Particular solutions in a notched quadrilateral

The vertices are A(0, 0), B(6, 1), C(2, 5) and D(3, 2), anticlockwise. Enclose the lowest eigenvalues of the continuum −∇² with hard walls.

Bounds are rounded outwards (lower ones down, upper ones up), and the relative error ε is rounded up.

In polar coordinates about a corner, with θ = 0 on the next side and continuous across the polygon, write [ν] = J_ν(1.97r) sin νθ. If ν is a multiple of 180°/angle, this vanishes on both adjacent sides. The sum u of the terms below solves −∇²u = 1.97²u exactly, and is fitted to be small on the walls. Every fit starts from an accurate finite-element estimate of the level.

corner | angle | terms | r, θ at (3.8, 1.6) | value there
A | 24.23° | 0.02[7.429] | 4.123, 13.4° | 0.0058
B | 54.46° | 0.01[3.305] + 0.01[6.610] | 2.280, 29.7° | 0.0040
C | 26.57° | none | 3.847, 9.5° | 0
D | 254.74° | 1.36[0.707] + 0.07[1.413] − 0.48[2.120] − 0.02[2.826] + 0.91[3.533] − 0.04[4.240] − 0.53[4.946] + 0.07[5.653] − 0.45[6.359] + 0.39[7.066] | 0.8944, 119.7° | 0.9905

side | u at its midpoint, corner by corner | proved bound on its size along the side
AB | −0.015 | 0.027
BC | −0.002 − 0.017 = −0.019 | 0.034
CD | −0.0027 + 0.0015 = −0.0012 | 0.0048
DA | −0.0041 | 0.0055

On the disc of radius 0.85 about (3.8, 1.6), the angular mean of u is 1.000 J₀(1.97r), whose square integrates to 1.000²π×0.85²(J₀² + J₁²), with J₀ = 0.413 and J₁ = 0.576 at the rim. So ‖u‖ ≥ 1.06. Then ε = (wall maximum)√area/‖u‖ ≤ 0.034√8.5/1.06 ≤ 0.094, and Moler–Payne puts a level between 1.97²/(1 ± ε), in [3.54, 4.29]. It is λ₁, since finite elements prove λ₂ ≥ 7.81. Longer sums, with the wavenumber refitted, give:

terms | relative error ε | lower | upper | time
16 | 0.013 | 3.86 | 3.97 | 0.2 s
24 | 0.0015 | 3.907 | 3.919 | 0.3 s
32 | 0.00026 | 3.9119 | 3.9140 | 0.4 s
40 | 3.4×10⁻⁵ | 3.91281 | 3.91308 | 0.5 s
48 | 5.0×10⁻⁶ | 3.912923 | 3.912963 | 0.6 s

With one corner left out and all 32 terms placed at the others, ε is 0.64 without D (ν = 0.707), 6.7×10⁻⁵ without A (ν = 7.429), 6.7×10⁻⁵ without C (ν = 6.776) and 3.4×10⁻⁵ without B (ν = 3.305).

Higher levels are enclosed in the same way, and numbered by finite-element bounds on their neighbours.

level | the one before ≤ | the next ≥ | ε, 48 terms | enclosure
2 | 3.92 | 8.31 | 1.3×10⁻⁵ | 7.90678 to 7.90700
3 | 7.91 | 11.6 | 4.3×10⁻⁵ | 8.46133 to 8.46207
4 | 8.47 | 12.9 | 7.4×10⁻⁵ | 11.8587 to 11.8605